Barta's bound for the XY model on a decagonal prism

For 20 spins 1/2, H = Σ (SᵢˣSⱼˣ + SᵢʸSⱼʸ) over 30 bonds: the path 1–2–…–10, the path 11–12–…–20, 1–10, 1–11, 2–12, 3–13, 4–14, 5–15, 6–16, 7–17, 8–18, 9–19, 10–20, 11–20. Bound the lowest energy E with total Sᶻ = 0, and the step from E to the lowest energy with Sᶻ = 1.

Bounds are rounded outwards (lower ones down, upper ones up) unless marked “about”. Errors and the step's range come from the printed bounds.

Rotating the sublattice {1,3,5,7,9,12,14,16,18,20} by π about z (Marshall) makes every exchange element −1/2, so E ≥ min Hψ/ψ for any ψ > 0 on the 184,756 configurations with 10 spins down. If a counts antiparallel bonds, ψ = 1 has Hψ/ψ = −0.5a. As a is at most 30 and averages 30×2×10×10/(20×19) = 300/19, −15 ≤ E ≤ −7.894.

Take ψ = tᵃ with t = 1.11. Exchanging an antiparallel bond's spins adds −½t^(the change in a) to the diagonal energy. The worst configuration at each a:
a | configurations | down spins of the worst | Hψ/ψ
30 | 2 | {2,4,6,8,10,11,13,15,17,19} | −½(30t⁻⁴) ≥ −9.881
26 | 130 | {3,5,7,9,10,11,12,14,16,18} | −½(6 + 4t⁻² + 16t⁻⁴) ≥ −9.894
24 | 600 | {1,3,5,7,9,11,13,14,16,18} | −½(2t² + 4 + 6t⁻² + 12t⁻⁴) ≥ −9.620
22 | 4020 | {3,4,7,9,10,11,12,15,16,18} | −½(14 + 4t⁻² + 4t⁻⁴) ≥ −9.941
20 | 14,522 | {1,3,5,7,9,11,13,15,17,19} | −½(20) ≥ −10.000
18 | 38,420 | {3,4,7…12,15,16} | −½(2t⁴ + 16) ≥ −9.519
16 | 56,800 | {3,4,5,7…12,15} | −½(2t⁴ + 4t² + 10) ≥ −8.983
14 | 45,290 | {3…12} | −½(6t⁴ + 8) ≥ −8.555
12 | 19,240 | {1…9,11} | −½(6t⁴ + 4t² + 2) ≥ −8.019
10 | 4762 | {1…10} | −½(10t⁴) ≥ −7.591
8 | 880 | {1,2,3,6,7,11,12,13,16,17} | −½(8t⁴) ≥ −6.073
6 | 80 | {1…6,11,12,13,14} | −½(2t⁴ + 4t²) ≥ −3.983
4 | 10 | {1…5,11…15} | −½(4t⁴) ≥ −3.037
So E ≥ −10.000.

For comparison, a star of d bonds with Sᶻ = m has its lowest level at −Δ/4 − ½√((d+1)²/4 + (Δ² − 1)m²) if |m| ≤ (d − 1)/2, where Δ = 0 is the zz coupling. Its polarized states, at Δd/4, lie higher. H is the sum of the stars of 3 bonds around {1,3,5,7,9,12,14,16,18,20}, with the minima −4/4, so E ≥ −10×1 = −10.

The eigenvector certifies −8.76671 ≤ E ≤ −8.76670. Barta's and Rayleigh's bounds, each optimized, with parameters counted after symmetry and errors relative to that upper end:
  tᵃ (1 parameter, 0.4 s): −10.000 (14%) and −8.549 (2.5%)
  a factor per bond (2 parameters, 0.4 s): −9.799 (12%) and −8.550 (2.5%)
  + pairs at distance 2 (4 parameters, 0.6 s): −9.297 (6.0%) and −8.696 (0.81%)
  + all pairs (10 parameters, 0.5 s): −9.021 (2.9%) and −8.751 (0.18%)
Rayleigh's best t is about 1.188, and at its unrounded value Barta's bound is about −10.001.

With 9 spins down, such functions give [−8.867, −8.6482]. So by them alone the step lies between −8.867 + 8.751 = −0.116 and −8.6482 + 9.021 = 0.3728, which doesn't even show its sign. That sector's eigenvector certifies [−8.65709, −8.65708], and the two eigenvectors narrow the difference to [0.10961, 0.10963].